Band minimum with Rashba spin–orbit coupling, in a hexagonal lattice with plane group p3m1

A spin-½ particle in the infinite plane has H = p² + 0.8 p₁σy − 0.8 p₂σx + V, where p₁ and p₂ are the components of −i∇ along ∇x and across it (on the side of ∇y), and

V = 0.2 C₁ + 0.1 C₂ + 0.2 C₃
C₁ = sin x − sin y − sin(x − y)
C₂ = cos 2x + cos 2y + cos(2x − 2y)
C₃ = sin 2x − sin 2y − sin(2x − 2y)

The coordinates are the phases bᵢ·r of the cell's reciprocal basis, so ∇² = ∂x² + ∂x∂y + ∂y², with energies in units of ħ²b₁²/2m. Reciprocal vectors G = (h, j) have integer entries, and |G|² = h² + hj + j². Bound its least energy E₁ over all Bloch vectors.

Bounds are rounded outwards (lower ones down, upper ones up), and squared distances are rounded up. Percentages come from the printed numbers.

Term by term V ≥ −(0.2×3 + 0.1×3 + 0.2×3) = −1.5, and subdividing the cell proves V ≥ v = −0.859. First bound E₀, the least energy of p² + V, whose eigenfunction is positive and so fully symmetric.

function | t = p² | mean square
f₁ = 1 | 0 | 1
f₂ = cos x + cos y + cos(x − y) | 1 | 3/2
f₃ = sin x − sin y − sin(x − y) | 1 | 3/2
f₄ = cos(2x − y) + cos(x − 2y) + cos(x + y) | 3 | 3/2
f₅ = cos 2x + cos 2y + cos(2x − 2y) | 4 | 3/2
f₆ = sin 2x − sin 2y − sin(2x − 2y) | 4 | 3/2
f₇ = cos(3x − 2y) + cos(3x − y) + cos(2x − 3y) + cos(2x + y) + cos(x − 3y) + cos(x + 2y) | 7 | 3
f₈ = sin(3x − 2y) − sin(3x − y) + sin(2x − 3y) − sin(2x + y) − sin(x − 3y) + sin(x + 2y) | 7 | 3
f₉ = cos 3x + cos 3y + cos(3x − 3y) | 9 | 3/2
f₁₀ = sin 3x − sin 3y − sin(3x − 3y) | 9 | 3/2

C₁f₁ = f₃
C₂f₁ = f₅
C₃f₁ = f₆
Vf₁ = 0.2 f₃ + 0.1 f₅ + 0.2 f₆
C₁f₃ = (3/2) f₁ − f₂ + f₄ − (1/2) f₅
C₂f₃ = −(1/2) f₃ + (1/2) f₈ + (1/2) f₁₀
C₃f₃ = (1/2) f₂ − f₄ + (1/2) f₇ − (1/2) f₉
Vf₃ = 0.3 f₁ − 0.1 f₂ − 0.05 f₃ − 0.1 f₅ + 0.1 f₇ + 0.05 f₈ − 0.1 f₉ + 0.05 f₁₀

Orthogonal to f₁ and f₃, p² + V ≥ t + v ≥ 1 − 0.859 = 0.141. So E = −0.087 is a lower bound if the Schur complement of p² + V − E on f₁ and f₃ is nonnegative. Each other function lowers that by at most the product of its couplings over t + v − E, which leaves [[a, b], [b, c]], with
a = 0.087 − 0.075/3.228 ≥ 0.0637
c = 1.5555 − 0.015/0.228 − 0.015/3.228 − 0.0375/6.228 − 0.01875/8.228 ≥ 1.4767
|b| = |0.3 + 0.015/3.228| ≤ 0.3047
As a > 0 and ac ≥ b², E₀ ≥ −0.087. From above, f₁ + u f₃ has energy (0.6 u + 1.425 u²)/(1 + 1.5 u²), and u = −0.2 gives E₀ ≤ −0.059. More functions give −0.0802 ≤ E₀ ≤ −0.0801.

Without V the least energy is min [p² − 0.8 |p|] = −0.16, so E₁ ≥ −1.019. Multiplying the minimizing spinor plane wave by that eigenfunction gives E₁ ≤ E₀ − 0.16 ≤ −0.240. Completing squares, H = (p₁ + 0.4σy)² + (p₂ − 0.4σx)² − 0.32 + V. A gauge field, even a matrix one, can't bring the kinetic energy below that of the spinor's modulus, so this diamagnetic inequality gives E₁ ≥ E₀ − 0.32 ≥ −0.401. Or give a share s of p² to the spin terms and the rest to V, and add the two parts' least energies. These rows include the best of s = 0.1, 0.2, …, 0.9:

s | spin part ≥ | lattice part ≥ | E₁ ≥
0.4 | −0.400 | −0.129 | −0.529
0.6 | −0.267 | −0.179 | −0.446
0.8 | −0.200 | −0.281 | −0.481

V's symmetries, with the spin turned to match, and time reversal leave 1/12 of the zone, a triangle with corners Γ = (0, 0), M = (1/2, 0) and K = (1/3, 1/3). Keep 146 spinor waves, and use H ≥ p² − 0.8 |p| − 0.859 on the rest, with |p| ≥ |G| − max |k|, in a Schur complement at energy 0.4, to get a lower matrix. Cut the domain into cells, and let μ be the lower matrix's least eigenvalue at k, which is at most the lowest band there. For any point c, μ − |k − c|² is concave in k, so its least value at the corners bounds the whole cell. With rounded entries, eight triangles give E₁ ≥ −0.288:

corners | μ there | c | squared distance to c | least difference
Γ, M, (1/6, 1/6) | −0.157, −0.261, −0.258 | (0.34, 0.03) | 0.127, 0.022, 0.026 | −0.284
(1/6, 1/6), (1/3, 1/12), (1/4, 1/4) | −0.258, −0.269, −0.278 | (0.27, 0.2) | 0.016, 0.011, 0.002 | −0.280
(1/4, 1/4), (1/3, 1/12), (1/3, 5/24) | −0.278, −0.269, −0.280 | (0.31, 0.2) | 0.004, 0.012, 0.001 | −0.282
(1/4, 1/4), (1/3, 5/24), (7/24, 7/24) | −0.278, −0.280, −0.283 | (0.3, 0.27) | 0.004, 0.003, 0.001 | −0.284
(7/24, 7/24), (1/3, 5/24), K | −0.283, −0.280, −0.284 | (0.33, 0.29) | 0.002, 0.007, 0.003 | −0.287
(1/3, 1/12), (5/12, 1/6), (1/3, 5/24) | −0.269, −0.278, −0.280 | (0.36, 0.18) | 0.013, 0.003, 0.001 | −0.282
(1/3, 1/12), M, (5/12, 1/6) | −0.269, −0.261, −0.278 | (0.39, 0.14) | 0.010, 0.017, 0.003 | −0.281
(1/3, 5/24), (5/12, 1/6), K | −0.280, −0.278, −0.284 | (0.36, 0.27) | 0.007, 0.009, 0.004 | −0.288

Ritz's value at K gives E₁ ≤ −0.283454. The slack is the distance to the best upper bound, as a share of E₀ − E₁ ≈ 0.203. Now bisect the worst cell repeatedly, each half keeping its parent's bound if that is better. Here the corner values and distances aren't rounded.

method | E₁ ≥ | slack | time
diamagnetic | −0.401 | 58% | –
sharing, s = 0.6 | −0.446 | 80% | –
one triangle | −0.316 | 16% | 23 ms
eight triangles | −0.2861 | 1.3% | 0.2 s
30 triangles | −0.283459 | 0.0025% | 0.9 s

So −0.283459 ≤ E₁ ≤ −0.283454. At Γ the band is at least −0.157, so the minimum isn't there. The spin terms gain between 1.27 and 1.28 times what they do without V. At other couplings:

spin–orbit terms times | E₀ − E₁ | without V | a near-best k
0.5 | [0.045, 0.046] | 0.040 | (0.12, 0.12)
1 | [0.203, 0.204] | 0.160 | (0.33, 0.33)
1.5 | [0.447, 0.448] | 0.360 | (0.33, 0.33)